Bounding an observable with 2-RDM conditions: 8 electrons in 6 orbitals of thiirene with its C1–C2 bond stretched to 2.10 Å

Thiirene (C₂H₂S, SMILES C1=CS1, with its heavy atoms numbered from the left), with its C1–C2 bond stretched from 1.28 to 2.10 Å. Bond lengths in Å: C2–S 1.61. We keep 8 electrons in 6 atom-centred combinations of RHF/cc-pVDZ orbitals, and freeze the other 22. They are 1 = sp(S), 2 = p(C1), 3 = sp(C2), 4 = sp(C1), 5 = p(C2), 6 = p(S).

H = Σ h_pq E_pq + ½ Σ (pq|rs)(E_pq E_rs − δ_qr E_ps), where E_pq = a_p†a_q + b_p†b_q, and a and b annihilate up and down electrons. Our bounds are for this finite model, defined by these rounded integrals, with h_pq = h_qp, (pq|rs) = (qp|rs) = (rs|pq) and all others zero. Repulsion integrals under 2 were replaced by their mean field. All energies are in millihartree.
h11 = −2946, h22 = −2486, h33 = −2621, h44 = −2574, h55 = −2482, h66 = −2700, h12 = −48, h13 = 65, h14 = 19, h15 = 1, h16 = 20, h23 = 83, h24 = 120, h25 = 12, h26 = 9, h34 = −8, h35 = 8, h36 = 6, h45 = 15, h46 = 53, h56 = −102
(11|11) = 588, (11|22) = 232, (11|33) = 232, (11|44) = 215, (11|55) = 246, (11|66) = 464, (22|22) = 618, (22|33) = 302, (22|44) = 544, (22|55) = 258, (22|66) = 260, (33|33) = 647, (33|44) = 259, (33|55) = 544, (33|66) = 270, (44|44) = 641, (44|55) = 224, (44|66) = 242, (55|55) = 617, (55|66) = 291, (66|66) = 489
(12|12) = 2, (13|13) = 3, (14|14) = 2, (15|15) = 2, (16|16) = 81, (23|23) = 6, (24|24) = 79, (34|34) = 2, (35|35) = 59, (46|46) = 2, (56|56) = 5
(11|12) = −8, (11|13) = 6, (11|14) = 3, (11|24) = −2, (11|34) = −4, (11|46) = 4, (11|56) = −8, (22|12) = 11, (22|13) = −4, (22|14) = −10, (22|23) = 24, (22|24) = −22, (22|34) = 3, (22|35) = 6, (22|45) = −2, (22|46) = −4, (22|56) = 2, (33|12) = 6, (33|13) = −12, (33|24) = −39, (33|34) = −8, (33|45) = −4, (33|46) = −3, (33|56) = −10, (44|12) = 7, (44|13) = −2, (44|14) = −9, (44|16) = −6, (44|23) = 23, (44|25) = 3, (44|26) = 3, (44|34) = 4, (44|35) = −2, (44|56) = 2, (55|12) = 5, (55|13) = −12, (55|23) = 3, (55|24) = −28, (55|34) = −11, (55|35) = −3, (55|45) = −2, (55|56) = −8, (66|12) = 2, (66|13) = −4, (66|14) = −2, (66|16) = −2, (66|24) = −8, (66|34) = −5, (66|56) = 2
(12|24) = −5, (14|16) = 4, (15|16) = −8, (15|35) = −4, (16|26) = 2, (16|35) = 5, (16|46) = −2, (23|24) = 5, (24|34) = 5, (24|45) = 3, (24|46) = 2, (34|35) = −2, (35|36) = −4, (35|45) = −3

We want two-sided bounds on A = S2·S3, the spin correlation of p(C1) and sp(C2), in the lowest singlet. Which conditions matter for it? The variational 2-RDM (two-electron reduced density matrix) lower bound, or bootstrap, is a semidefinite program. Its unknowns are the one- and two-body moments (expectation values), and it minimizes ⟨H⟩ under conditions that the true state meets. The moments that it finds, the minimizer, need not be those of any state. They can be taken real, and averaged over spin rotations. We start with the sum rules ⟨N⟩ = 8, ⟨E_pq N⟩ = 8⟨E_pq⟩ and ⟨S²⟩ = 0, and with ⟨O†O⟩ ≥ 0 for every O that removes two electrons (the P condition), adds two (Q) or moves one (G). To bound A, we minimize ⟨A⟩ or ⟨−A⟩ instead, with the ceiling ⟨H⟩ ≤ −13050.21, which is just above the energy of the trial state. At each step we try further conditions, going on to larger ones, up to a limit, if none gains much. We shortlist them by their results, and from that list keep the cheapest that narrows the range at least three quarters as much as the best. Tables also give the gain in the energy bound.

For orbital 1, say, α1 = a1†a1, β1 = b1†b1, α1′ = 1 − α1, n1 = E11, m1 = 2 − n1, q1 = n1 − 1, S1 is its spin, and z1 and s1 project on zero and single occupation. A configuration lists the number of electrons in each orbital. We compare with a trial state, here the lowest singlet eigenvector, at −13050.219. Its main configurations, with their weights rounded down, are 202202 30.9%, 202211 26.8%, 211211 22.0%, 211202 10.6%, 211220 1.8%, 211112 1.4%. Numbers are computed in floating point unless they are called proved. Proved bounds are rounded outwards. Unproved energies and gains can be off by 1 in their last digit, as we round them so that they add up. Working uses the printed numbers, an expectation value given without working uses the unrounded moments, and a 0 may be a small number rounded.

The trial state has ⟨A⟩ = −0.2675. Adding λA to H, made Hermitian, would change its energy by λ⟨A⟩ − ½χλ² to second order, with χ = 0.772 per hartree. So actual states with a small extra energy g can shift ⟨A⟩ by about √(2χg). P, Q and G bound the energy by −13056.385, which is g = 6.175 below the ceiling, and that suggests a range of ±0.0976. Diagonalizing H + λA for all λ shows that actual singlet states within that g shift it by −0.1004 and +0.0929 at most.

Step 1. The range is −0.4001 to −0.1939, a width of 0.2062. We always look at the end that is further from the trial state's value. Here that is the lower end, the minimizer of ⟨A⟩. We show a few of the moments, rounded, in units of 10⁻⁴. We mostly pick ones that differ a lot from the trial state's, or that A or a test below depends on.
moment | meaning | trial state | minimizer
q2 | excess electrons in p(C1) | −5724 | −4065
q3 | excess electrons in sp(C2) | 5925 | 4237
s2 | p(C1) singly occupied | 3686 | 5454
s3 | sp(C2) singly occupied | 3637 | 5336
q3m4 | excess electrons in sp(C2) times holes in sp(C1) | 268 | −21
S2·S3 | spin correlation of p(C1) and sp(C2) | −2675 | −4001
E32 | an electron from p(C1) to sp(C2) | −7406 | −7748
Against the trial state, the minimizer changes the terms of H that move no electrons by +6.33. Among the others, it saves most on moving an electron from p(C1) to sp(C2) (−10.02), then an electron from sp(C1) to p(S) (−5.62).

In the first two steps we search separately for broken equations ⟨[H, E_pq]⟩ = 0, and may reserve a numbered test for one of them, even if other kinds of test promise more. To find the other numbered tests, we scan thousands of simple inequalities at the minimizer, and pick a few that it breaks, favouring short ones with a large estimated gain.

(1) An eigenstate's energy doesn't change to first order when sp(C2) is rotated into p(C1), so ⟨[H, E23]⟩ = 0. We write out the commutator's largest terms, with the moments as plain numbers, and add the others last.
⟨[H, E23]⟩ = ⟨637 E32 − 333 E32n3 − 304 E32m2 − 286 E32q5 + 139 q3 − 139 q2 − 48 S2·S3 + …⟩ = 637(−0.7748) − 333(−0.6483) − 304(−0.6465) − 286(0.2319) + 139(0.4237) − 139(−0.4065) − 48(−0.4001) + (−33.31) ≈ −46.16, which is impossible.

Erdahl's T1 condition is ⟨O†O + OO†⟩ ≥ 0 for any sum O of products of three annihilators. The three-body terms cancel.
(2) This tests the amplitude for moving an electron from p(C1) to sp(C2) with the T1 operators u = a2b2a4, v = b2a3a4 and w = a2b2a5, writing (u,v) for ⟨u†v + vu†⟩.
(u,u) = ⟨α2β2α4 + α2′β2′α4′⟩ = ⟨α4′ + α2β2 − α2α4′ − β2α4′⟩ = 535 + 241 − 301 − 401 = 74
(v,v) = ⟨β2α3α4 + β2′α3′α4′⟩ = ⟨α4′ + β2α3 − β2α4′ − α3α4′⟩ = 535 + 2773 − 401 − 320 = 2587
(w,w) = ⟨α2β2α5 + α2′β2′α5′⟩ = ⟨1 − α2 − β2 − α5 + α2β2 + α2α5 + β2α5⟩ = 10000 − 2968 − 2968 − 3589 + 241 + 1143 + 1447 = 3306
(u,v) = ⟨−a3†a2β2 + a3†a2α4′⟩ = −(−641) + (−19) = 622
(u,w) = ⟨−a5†a4 + a5†a4α2 + a5†a4β2⟩ = −923 + 288 + 429 = −206
(v,w) = ⟨−a2†a5†a4a3⟩ = 581
For O = 10u − 3v + w, (O,O) = 100(74) + 9(2587) + 3306 − 60(622) + 20(−206) − 6(581) = −10937, which is impossible. The trial state gives 1833.

(3) An orbital that is empty or doubly occupied acts as a spin ½ (Anderson's pseudospin), which adding a pair flips. W = ¼[(n3 − 1)(n4 − 1) − (E34² + E43²)] is a product of the pseudospins of sp(C2) and sp(C1). It is ¼ or −¾ if neither is singly occupied, and otherwise 0. So W ≤ ¼(1 − s3).
⟨¼(1 − s3) − W⟩ = ⟨¼ − ¼ q3 − ¼ s3 + ¼ q3m4 + ½ E34²⟩ = 2500 − ¼(4237) − ¼(5336) + ¼(−21) + ½(−238) = −17.5, which is impossible. The trial state gives 59.

T2 is like T1, but for products of a creator followed by two annihilators. Braces limit O to some orbitals. Three sets in braces give the orbitals for each of O's three factors. Doublet or quartet limits O to that spin. We can ask that a few orbitals have a positive reduced density matrix, with only the electron numbers and spins that the other orbitals can complete. Its higher moments are new unknowns, shared with any other condition on those orbitals. The Brillouin conditions are ⟨[H, E_pq]⟩ = 0, which holds in any eigenstate.
A condition's cost is its number of Lagrange multipliers: one for an equation or inequality, and r(r + 1)/2 for each spin block with r rows, which makes 2034 for P, Q and G.
To search for good orbitals for a type of condition, we estimate the gains of many choices for the end that we look at, solve with up to three of the most promising, and list the best for that end. Other candidates may just take the orbitals of a numbered test. In all we solve with 13 conditions, and list 9.
condition | cost | energy gain | least ⟨A⟩ | greatest ⟨A⟩ | width
(1) alone | 1 | 0.000 | −0.3830 | −0.2135 | 0.1695
(3) alone | 1 | 0.000 | −0.3998 | −0.1939 | 0.2059
Brillouin conditions | 15 | 0.000 | −0.3780 | −0.2183 | 0.1597
density matrix of {3,4} | 15 | 0.008 | −0.3985 | −0.1939 | 0.2046
T1 on {2}{2,3}{4,5} | 24 | 1.032 | −0.3811 | −0.1956 | 0.1855
T2 on {2,3} | 39 | 0.000 | −0.4001 | −0.1939 | 0.2062
density matrix of {2,3,4} | 91 | 1.132 | −0.3788 | −0.1977 | 0.1811
quartet T1 | 210 | 0.000 | −0.4001 | −0.1939 | 0.2062
T1 on {2,3,4,5} | 220 | 2.035 | −0.3626 | −0.2018 | 0.1608
The Brillouin conditions close 0% of the energy gap, but 23% of the range. We keep (1) alone.

Step 2. We look at the lower end, the minimizer of ⟨A⟩.
moment | meaning | trial state | minimizer
s2 | p(C1) singly occupied | 3686 | 5231
q2m4 | excess electrons in p(C1) times holes in sp(C1) | 216 | 331
S2·S3 | spin correlation of p(C1) and sp(C2) | −2675 | −3830
E34 | an electron from sp(C1) to sp(C2) | 94 | 228
E64 | an electron from sp(C1) to p(S) | −1081 | −1791

(4) This tests the amplitude for moving a pair from p(C1) to sp(C2) with the T1 operators u = a2b2a4, v = a2b2a5 and w = a3b3a4.
(u,u) = ⟨α2β2α4 + α2′β2′α4′⟩ = ⟨α4′ + α2β2 − α2α4′ − β2α4′⟩ = −7, which is already impossible
(v,v) = ⟨α2β2α5 + α2′β2′α5′⟩ = ⟨1 − α2 − β2 − α5 + α2β2 + α2α5 + β2α5⟩ = 3445
(w,w) = ⟨α3β3α4 + α3′β3′α4′⟩ = ⟨α4′ + α3β3 − α3α4′ − β3α4′⟩ = 4771
(u,v) = ⟨−a5†a4 + a5†a4α2 + a5†a4β2⟩ = −287
(u,w) = ⟨a3†b3†b2a2⟩ = 550
(v,w) = 0
For O = 10u + v − w, (O,O) = 100(−7) + 3445 + 4771 + 20(−287) − 20(550) − 2(0) = −9224, which is impossible. The trial state gives 6019.

(5) X = m4 − q2, or 3 less the electrons in p(C1) and sp(C1), takes integer values, so X² ≥ X.
⟨X⟩ = ⟨m4 − q2⟩ = 1175 − (−4453) = 5628
⟨X²⟩ = ⟨1 + m4 − s2 + 2 z4 − 2 q2m4⟩ = 10000 + 1175 − 5231 + 2(111) − 2(331) = 5504
⟨½X(X − 1)⟩ = ½(5504) − ½(5628) = −62, which is impossible. The trial state gives 198.

A triangle inequality says that the probabilities of an occupation pattern on three spin orbitals and of its opposite have a nonnegative sum. The stability condition is ⟨[O†, [H, O]]⟩ ≥ 0 for every combination O of the E_pq, which keeps N and S and so can't lower the energy.
We solve with 15 conditions, and list 10.
condition | cost | energy gain | least ⟨A⟩ | greatest ⟨A⟩ | width
(5) alone | 1 | 0.000 | −0.3819 | −0.2135 | 0.1684
density matrix of {2,4} | 15 | 0.000 | −0.3819 | −0.2135 | 0.1684
Brillouin conditions | 15 | 0.000 | −0.3780 | −0.2183 | 0.1597
T1 on {2,3}{2,3}{4,5} | 39 | 1.106 | −0.3622 | −0.2152 | 0.1470
T2 on {2,3}†{2}{4,5,6} | 99 | 0.162 | −0.3730 | −0.2135 | 0.1595
T1 on {2}{2,3,4,5}{2,3,4,6} | 192 | 1.861 | −0.3507 | −0.2154 | 0.1353
T1 on {2,3,4,5} | 220 | 2.035 | −0.3481 | −0.2187 | 0.1294
quartet T2 on {3,4,5,6}†{2,4,6}{3,4,6} | 300 | 1.589 | −0.3558 | −0.2195 | 0.1363
all triangle inequalities | 440 | 0.000 | −0.3830 | −0.2135 | 0.1695
stability condition | 666 | 0.000 | −0.3830 | −0.2135 | 0.1695
The Brillouin conditions close 0% of the energy gap, and 6% of the range. We keep T1 on {2}{2,3,4,5}{2,3,4,6}.

Step 3. We look at the lower end, the minimizer of ⟨A⟩.
moment | meaning | trial state | minimizer
q5 | excess electrons in p(C2) | −3884 | −2832
s3 | sp(C2) singly occupied | 3637 | 4777
S2·S3 | spin correlation of p(C1) and sp(C2) | −2675 | −3507
E32 | an electron from p(C1) to sp(C2) | −7406 | −7556
E64 | an electron from sp(C1) to p(S) | −1081 | −1703

T2′ extends T2 by letting each of its two squares add its own single annihilators, on any of the same orbitals, to O.
We solve with 14 conditions, and list 6.
condition | cost | energy gain | least ⟨A⟩ | greatest ⟨A⟩ | width
Brillouin conditions | 15 | 0.013 | −0.3458 | −0.2196 | 0.1262
T1 on {3,5,6} | 37 | 0.188 | −0.3497 | −0.2165 | 0.1332
quartet T2 on {2,3,4,5,6}†{2,5}{3,5} | 120 | 0.165 | −0.3479 | −0.2175 | 0.1304
T1 on {2,3}{2,3,4,5}{2,4,5,6} | 510 | 1.424 | −0.3301 | −0.2240 | 0.1061
T2′ on {2,3}†{3,5}{2,5,6} | 520 | 0.084 | −0.3470 | −0.2154 | 0.1316
stability condition | 666 | 0.000 | −0.3507 | −0.2154 | 0.1353
We keep T1 on {2,3}{2,3,4,5}{2,4,5,6}.

Step 4. We look at the lower end, the minimizer of ⟨A⟩.
moment | meaning | trial state | minimizer
q5 | excess electrons in p(C2) | −3884 | −3076
s3 | sp(C2) singly occupied | 3637 | 4492
S2·S3 | spin correlation of p(C1) and sp(C2) | −2675 | −3301
E32 | an electron from p(C1) to sp(C2) | −7406 | −7565
E64 | an electron from sp(C1) to p(S) | −1081 | −1558

We solve with 14 conditions, and list 8.
condition | cost | energy gain | least ⟨A⟩ | greatest ⟨A⟩ | width
Brillouin conditions | 15 | 0.010 | −0.3255 | −0.2278 | 0.0977
T2 on {2,3}†{2,3}{5,6} | 172 | 0.138 | −0.3274 | −0.2240 | 0.1034
quartet T2 on {2,3,5,6} | 300 | 0.801 | −0.3202 | −0.2281 | 0.0921
all triangle inequalities | 440 | 0.000 | −0.3301 | −0.2240 | 0.1061
stability condition | 666 | 0.000 | −0.3301 | −0.2240 | 0.1061
T1 on {2,3,5}{2,4,5,6}{3,4,5,6} | 796 | 1.051 | −0.3176 | −0.2310 | 0.0866
T1 on {2,3,4,5,6} | 875 | 1.170 | −0.3158 | −0.2318 | 0.0840
quartet T2 on {2,3,4,5,6} | 1275 | 1.958 | −0.3013 | −0.2398 | 0.0615
We keep quartet T2 on {2,3,4,5,6}.

For comparison, we add whole conditions to P, Q and G in place of ours.
condition | cost | energy gap | width | width with the Brillouin conditions too
all of T1 | 2695 | 1.501 | 0.0981 | 0.0726
all of T2′ | 30201 | 0.102 | 0.0262 | 0.0188

For the conditions that we kept, the Lagrange multipliers write A and −A as constants plus terms with nonnegative expectation values (sum-of-squares certificates, too long to print). Rounding them and the trial state, checking in exact arithmetic and rounding the result outwards proves −0.3013 ≤ ⟨A⟩ ≤ −0.2397.